Bounds on the spin states of two spin-1 ions joined by two ligands at 90°

The cluster has eight orbitals and 12 electrons, with model parameters in eV:
- ions A and B: orbitals d₁ and d₂ at ε = −3; U = 3, J = 0.5
- ligands L and M: orbitals x and y at ε = −6; U = 4, J = 1.2
Each atom has Σ εᵢnᵢ + U Σ nᵢ↑nᵢ↓, plus Kanamori's (U − 5J/2)nᵢnⱼ − 2J Sᵢ·Sⱼ + J(c†ᵢ↑c†ᵢ↓cⱼ↓cⱼ↑ + h.c.) for each pair of its orbitals. The hopping −t Σσ (c†ᵢσ cⱼσ + h.c.) has t = 0.42 for A(d₁)–L(x), A(d₁)–L(y), B(d₁)–L(y), A(d₁)–M(x), A(d₁)–M(y) and B(d₁)–M(y); t = −0.42 for B(d₁)–L(x) and B(d₁)–M(x); t = 0.1 for A(d₁)–B(d₁).

E(S) is this finite model's lowest energy with total spin S, measured from −33 eV, the rounded minimum without hopping. Which spin is lowest, and how much of the Hilbert space does a proof need?

Bounds are rounded outwards (lower ones down, upper ones up, after a tiny safety margin that can shift even round values). Unless stated otherwise, differences and percentages come from the printed numbers.

Write n(s) for an atom with n electrons and spin s. The atomic multiplets used below are
- A and B: 1(1/2) at −3; 2(1) at −4.5; 2(0) at −3.5; 3(1/2) at −2.5
- L and M: 2(1) at −11.6; 2(0) at −9.2 and −6.8; 3(1/2) at −12; 4(0) at −12

Sort the states of spin S into classes by the multiplet on each atom, merging classes that differ by a symmetry of the bond pattern. If a state's parts have lengths xₖ, then ⟨H⟩ ≥ Σ fₖxₖ² − 2Σ τₖₗxₖxₗ, where fₖ is class k's atomic energy and τₖₗ, for l < k, is the norm of the hopping between two classes. So this comparison matrix's lowest eigenvalue bounds E(S) from below. H also conserves the parity of the electron count in each of {A(d₁), L(x), L(y), M(x), M(y), B(d₁)}, A(d₂) and B(d₂), so each parity sector can have its own matrix, and E(S) is at least the least of their bounds. Numerically a lowest state lies in (even, odd, odd) for S = 0, 1 and 2. There the matrix has nine classes for S = 0, nine classes for S = 1 and four classes for S = 2. Hopping within a class lowers f by the amount shown.

class | A L M B | f | τ to earlier rows, S = 0 | τ to earlier rows, S = 1 | τ to earlier rows, S = 2 | x² at the bound, S = 0 | true weight
1 | 2(1) 4(0) 4(0) 2(1) | 0 | – | – | – | 0.689 | 0.785
2 | 2(1) 4(0) 4(0) 2(0) | 1 | no such state | – | no such state | – | –
3 | 2(0) 4(0) 4(0) 2(0) | 2 | – | no such state | no such state | 0.003 | <10⁻⁵
4 | 3(1/2) 4(0) 3(1/2) 2(1) | 2 | 1.19 to 1, 0.0500 within | 1.19 to 1, 0.840 to 2, 0.100 within | 1.19 to 1, 0.100 within | 0.250 | 0.203
5 | 3(1/2) 4(0) 3(1/2) 2(0) | 3 | 1.19 to 3, 0.0866 to 4, 0.0500 within | 0.840 to 2, 0.0866 to 4, 0.0500 within | no such state | 0.010 | 0.0004
6 | 3(1/2) 4(0) 4(0) 1(1/2) | 3.5 | 0.173 to 1, 0.100 to 3, 1.03 to 4, 0.594 to 5 | 0.141 to 1, 0.141 to 2, 1.03 to 4, 0.594 to 5 | no such state | 0.029 | 0.002
7 | 3(1/2) 3(1/2) 3(1/2) 3(1/2) | 4 | 0.840 to 4, 0.840 to 5 | 0.840 to 4, 0.727 to 5 | 0.840 to 4 | 0.011 | 0.007
8 | 3(1/2) 4(0) 2(1) 3(1/2) | 4.4 | 0.420 to 4, 0.727 to 5 | 0.727 to 4, 0.594 to 5 | 0.840 to 4 | 0.003 | 0.001
9 | 3(1/2) 4(0) 2(0) 3(1/2) | 6.8 | 0.727 to 4, 0.420 to 5 | 0.727 to 4, 0.420 to 5 | no such state | 0.003 | 0.002
10 | 3(1/2) 4(0) 2(0) 3(1/2) | 9.2 | 0.727 to 4, 0.420 to 5 | 0.727 to 4, 0.420 to 5 | no such state | 0.002 | <10⁻⁵

With their entries unrounded, the matrices' lowest eigenvalues are at least −0.75118, −0.94358 and −0.63059. Next, keep all states below a cut in f. Alone they give an upper bound. Keeping their coupling to the rest, whose own block is replaced by floors from its comparison matrix, gives a lower bound. For S = 0 the cuts keep 1, 21, 134 and 230 of 336 states. The last row is a verified diagonalization, and the others took 1.3 s in all.

method | E(0) | E(1) | E(2)
classes by charge alone | ≥ −1.38249 | ≥ −1.14580 | ≥ −0.67717
classes by multiplet | ≥ −0.88868 | ≥ −1.21607 | ≥ −0.67717
classes by multiplet and parity | ≥ −0.75118 | ≥ −0.94358 | ≥ −0.63059
cut at 1 eV | [−0.752, 0.001] | [−0.944, 0.001] | [−0.631, 0.001]
cut at 3 eV | [−0.62330, −0.55297] | [−0.62515, −0.55315] | [−0.61025, −0.55350]
cut at 6 eV | [−0.61127, −0.59721] | [−0.61093, −0.60164] | [−0.61025, −0.61024]
cut at 10 eV | [−0.61127, −0.61126] | [−0.61093, −0.61092] | [−0.61025, −0.61024]
all states | [−0.611270, −0.611269] | [−0.610926, −0.610925] | [−0.610242, −0.610241]

For S = 0 the multiplet bound in the sector shown misses the last row's upper end by 0.139911 eV, or 23% of |E(0)|, which measures the gain from hopping. Making the true state's couplings between classes all negative accounts for 0.1% of the unrounded slack; that part is interference around loops of classes. Finer classes needn't help: for S = 1, splitting the charge classes by multiplet lowers the bound. The ground state is a singlet, and the triplet is 0.343 to 0.345 meV higher. Given its upper bound, the rows down to the cut at 6 eV already exclude the other spins shown. Comparing the bounds by multiplet and parity with each other would wrongly favour S = 1. Successive intervals from S = 0 are in the ratio 1 : 1.99, where a Heisenberg coupling gives 1 : 2 and pure double exchange gives equal ones.

With every hopping scaled, the bound by multiplet and parity and a numerical eigenvector give these brackets.

factor | E(0) | E(1) | E(2) | width/|E(0)|
0.25 | [−0.0458, −0.0440] | [−0.0469, −0.0439] | [−0.04414, −0.04360] | 4.1%
0.5 | [−0.187, −0.170] | [−0.206, −0.169] | [−0.1728, −0.1690] | 10%
1.5 | [−1.631, −1.210] | [−2.060, −1.211] | [−1.258, −1.212] | 35%
2 | [−2.900, −1.943] | [−3.623, −1.951] | [−1.975, −1.902] | 49%